A sum of squares for the transverse-field Ising model on an infinite sawtooth chain

Each site has a spin ½ with Pauli matrices X, Y, Z, and a string is a product of these. H is the sum of h over all shifts of the site numbers by multiples of 2. Enclose the ground-state energy per cell, e₀, for
  (a) h = −4Z₁Z₂ − 4Z₁Z₃ − 4Z₂Z₃ − 5X₁ − 5X₂
  (b) h = −Z₁Z₂ − Z₁Z₃ − 4Z₂Z₃ − 2X₁ − 2X₂
  (c) h = Z₁Z₂ − Z₁Z₃ − Z₂Z₃ − 5X₁ − X₂

Bounds are rounded outwards (lower ones down, upper ones up). Unless stated otherwise, percentages come from the rounded numbers as printed.

(a) Giving each term its own lowest eigenvalue, e₀ ≥ −22. The aim is to write the energy as a constant plus squares A†A, whose means cannot be negative. H is unchanged by shifts. Average the ground state over them, and write ≃ between operators that then have equal means. In A†A, two strings with real coefficients leave a cross term only if they commute, and a relative factor i reverses that. Take
  A₁ = 10 − 3Z₃Z₄ − 3Z₃Z₅ − 3Z₄Z₅ − 3X₄ − 3X₅ + iZ₁Y₃ + iZ₃Y₄
    A₁†A₁ = 147 − 36Z₃Z₄ − 42Z₃Z₅ − 42Z₄Z₅ − 66X₄ − 60X₅ + 18Z₃Z₄X₅ − 6Z₁X₃Z₄ + 12Z₃X₄Z₅ − 6Z₁X₃Z₅ + 18X₄X₅ ≃ 147 − 36Z₁Z₂ − 42Z₁Z₃ − 42Z₂Z₃ − 66X₂ − 60X₁ + 18Z₁Z₂X₃ − 6Z₁X₃Z₄ + 12Z₁X₂Z₃ − 6Z₁X₃Z₅ + 18X₂X₃
  A₂ = 2Z₁Z₂ − 2Z₁Z₃ + 2X₂ − 3X₃ − iY₃Z₄ − iY₃Z₅
    A₂†A₂ = 23 − 8Z₂Z₃ − 12Z₁Z₂X₃ − 8Z₁X₂Z₃ + 4Z₁X₃Z₄ + 4Z₁X₃Z₅ − 12X₂X₃ − 6Z₃Z₄ − 6Z₃Z₅ + 2Z₄Z₅ ≃ 23 − 6Z₂Z₃ − 12Z₁Z₂X₃ − 8Z₁X₂Z₃ + 4Z₁X₃Z₄ + 4Z₁X₃Z₅ − 12X₂X₃ − 6Z₁Z₂ − 6Z₁Z₃
Let W = 6A₁†A₁ + 9A₂†A₂, and compare it with the energy term by term:
operator | coefficient in W | in 80h
Z₁Z₂ | 6·(−36) + 9·(−6) = −270 | −320
Z₁Z₃ | 6·(−42) + 9·(−6) = −306 | −320
Z₂Z₃ | 6·(−42) + 9·(−6) = −306 | −320
X₁ | 6·(−60) = −360 | −400
X₂ | 6·(−66) = −396 | −400
Z₁Z₂X₃ | 6·18 + 9·(−12) = 0 | 0
Z₁X₃Z₄ | 6·(−6) + 9·4 = 0 | 0
Z₁X₂Z₃ | 6·12 + 9·(−8) = 0 | 0
Z₁X₃Z₅ | 6·(−6) + 9·4 = 0 | 0
X₂X₃ | 6·18 + 9·(−12) = 0 | 0
1 | 6·147 + 9·23 = 1089 | 0
So 80h ≃ W − 1089 − 50Z₁Z₂ − 14Z₁Z₃ − 14Z₂Z₃ − 40X₁ − 4X₂. As ⟨W⟩ ≥ 0 and no string's mean exceeds 1 in size, e₀ ≥ (−1089 − 50 − 14 − 14 − 40 − 4)/80 = −15.1375.

For an upper bound, take these blocks side by side (unnormalized, with Z = 1 on ↑), repeated every two sites:
  |↑⟩ + 6|↓⟩ on site 1, with ⟨X₁⟩ = 12/37, ⟨Z₁⟩ = −35/37
  |↑⟩ + 3|↓⟩ on site 2, with ⟨X₂⟩ = 3/5, ⟨Z₂⟩ = −4/5
A term's mean is the product of its parts' means in the blocks. This gives ⟨h⟩ = −4·(−35/37)·(−4/5) − 4·(−35/37)·(−35/37) − 4·(−4/5)·(−35/37) − 5·(12/37) − 5·(3/5) ≤ −14.2549.

Hence −15.1375 ≤ e₀ ≤ −14.2549, a gap of 6.2% of the trial energy's depth below the spectrum's mean (at 0). A ring of 12 sites gives −14.320 (uncertified). Of the unrounded lower bound's slack in that ring, in shares rounded to add up, the squares in turn hold 21%, 12%, and the leftover terms 67%.

(b) Term by term, e₀ ≥ −10. Average as before. Take
  A₁ = 4 − 4Z₂Z₃ − X₃ + 2iY₂Z₃
    A₁†A₁ = 37 − 32Z₂Z₃ − 8X₃ − 16X₂ − 4Y₂Y₃ ≃ 37 − 32Z₂Z₃ − 8X₁ − 16X₂ − 4Y₂Y₃
  A₂ = 4 − 9X₃ − 2iY₂Z₃ − 4iY₃Z₄ − 4iY₃Z₅
    A₂†A₂ = 133 − 72X₃ + 36Y₂Y₃ − 72Z₃Z₄ − 72Z₃Z₅ + 32Z₄Z₅ ≃ 133 − 72X₁ + 36Y₂Y₃ − 72Z₁Z₂ − 72Z₁Z₃ + 32Z₂Z₃
Let W = 9A₁†A₁ + A₂†A₂:
operator | in W | in 72h
Z₁Z₂ | −72 | −72
Z₁Z₃ | −72 | −72
Z₂Z₃ | 9·(−32) + 32 = −256 | −288
X₁ | 9·(−8) − 72 = −144 | −144
X₂ | 9·(−16) = −144 | −144
Y₂Y₃ | 9·(−4) + 36 = 0 | 0
1 | 9·37 + 133 = 466 | 0
So 72h ≃ W − 466 − 32Z₂Z₃. Thus e₀ ≥ (−466 − 32)/72 = −83/12 ≥ −6.9167.

For an upper bound, take these blocks side by side, repeated every two sites:
  6|↑⟩ + |↓⟩ on site 1, with ⟨X₁⟩ = 12/37, ⟨Z₁⟩ = 35/37
  5|↑⟩ + |↓⟩ on site 2, with ⟨X₂⟩ = 5/13, ⟨Z₂⟩ = 12/13
This gives ⟨h⟩ = −(35/37)·(12/13) − (35/37)·(35/37) − 4·(12/13)·(35/37) − 2·(12/37) − 2·(5/13) = −9143/1369 ≤ −6.6785.

Hence −6.9167 ≤ e₀ ≤ −6.6785, a gap of 3.6% of the trial energy's depth below the spectrum's mean (at 0). A ring of 12 sites gives −6.710. The squares hold 16%, 57%, and the leftover terms 27%.

(c) Term by term, e₀ ≥ −9. Average as before. Take
  A₁ = 9 − Z₁Z₃ − 2Z₂Z₃ − Z₃Z₅ − 9X₃ + iZ₃Y₄
    A₁†A₁ = 169 − 18Z₁Z₃ − 36Z₂Z₃ − 18Z₃Z₅ − 162X₃ + 4Z₁Z₂ + 2Z₁Z₅ + 4Z₂Z₅ − 18Y₃Y₄ ≃ 169 − 36Z₁Z₃ − 36Z₂Z₃ − 162X₁ + 4Z₁Z₂ + 2Z₁Z₅ + 4Z₂Z₅ − 18Y₁Y₂
  A₂ = 10 + 8Z₁Z₂ − 9X₂ − 5iY₁Z₂ − Z₂Z₅
    A₂†A₂ = 271 + 160Z₁Z₂ − 180X₂ − 20Z₂Z₅ − 80X₁ − 16Z₁Z₅ + 90Y₁Y₂
Let W = 5A₁†A₁ + A₂†A₂:
operator | in W | in 180h
Z₁Z₂ | 5·4 + 160 = 180 | 180
Z₁Z₃ | 5·(−36) = −180 | −180
Z₂Z₃ | 5·(−36) = −180 | −180
X₁ | 5·(−162) − 80 = −890 | −900
X₂ | −180 | −180
Z₁Z₅ | 5·2 − 16 = −6 | 0
Z₂Z₅ | 5·4 − 20 = 0 | 0
Y₁Y₂ | 5·(−18) + 90 = 0 | 0
1 | 5·169 + 271 = 1116 | 0
So 180h ≃ W − 1116 − 10X₁ + 6Z₁Z₅. Thus e₀ ≥ (−1116 − 10 − 6)/180 = −283/45 ≥ −6.2889.

For an upper bound, start from the state with X₁ = X₂ = 1, repeated every two sites. With c = cos θ and s = sin θ, U = exp(iθG/2) has U†PU = cP + i·sPG if P anticommutes with G. Apply U, with all its repeats, in turn for
  G = Y₂Z₃, c₁ = 40/41, s₁ = 9/41
  G = Z₁Y₂, c₂ = 40/41, s₂ = −9/41
Only products of the fixed strings have nonzero means in the starting state, so ⟨Z₁Z₂⟩ = c₁s₂ = −360/1681, ⟨Z₁Z₃⟩ = 0, ⟨Z₂Z₃⟩ = s₁c₂ = 360/1681, ⟨X₁⟩ = ⟨X₂⟩ = c₁c₂ = 1600/1681. This gives ⟨h⟩ = −360/1681 − 360/1681 − 5·(1600/1681) − 1600/1681 ≤ −6.1392.

Hence −6.2889 ≤ e₀ ≤ −6.1392, a gap of 2.4% of the trial energy's depth below the spectrum's mean (at 0). A ring of 12 sites gives −6.191. The squares hold 20%, 44%, and the leftover terms 36%.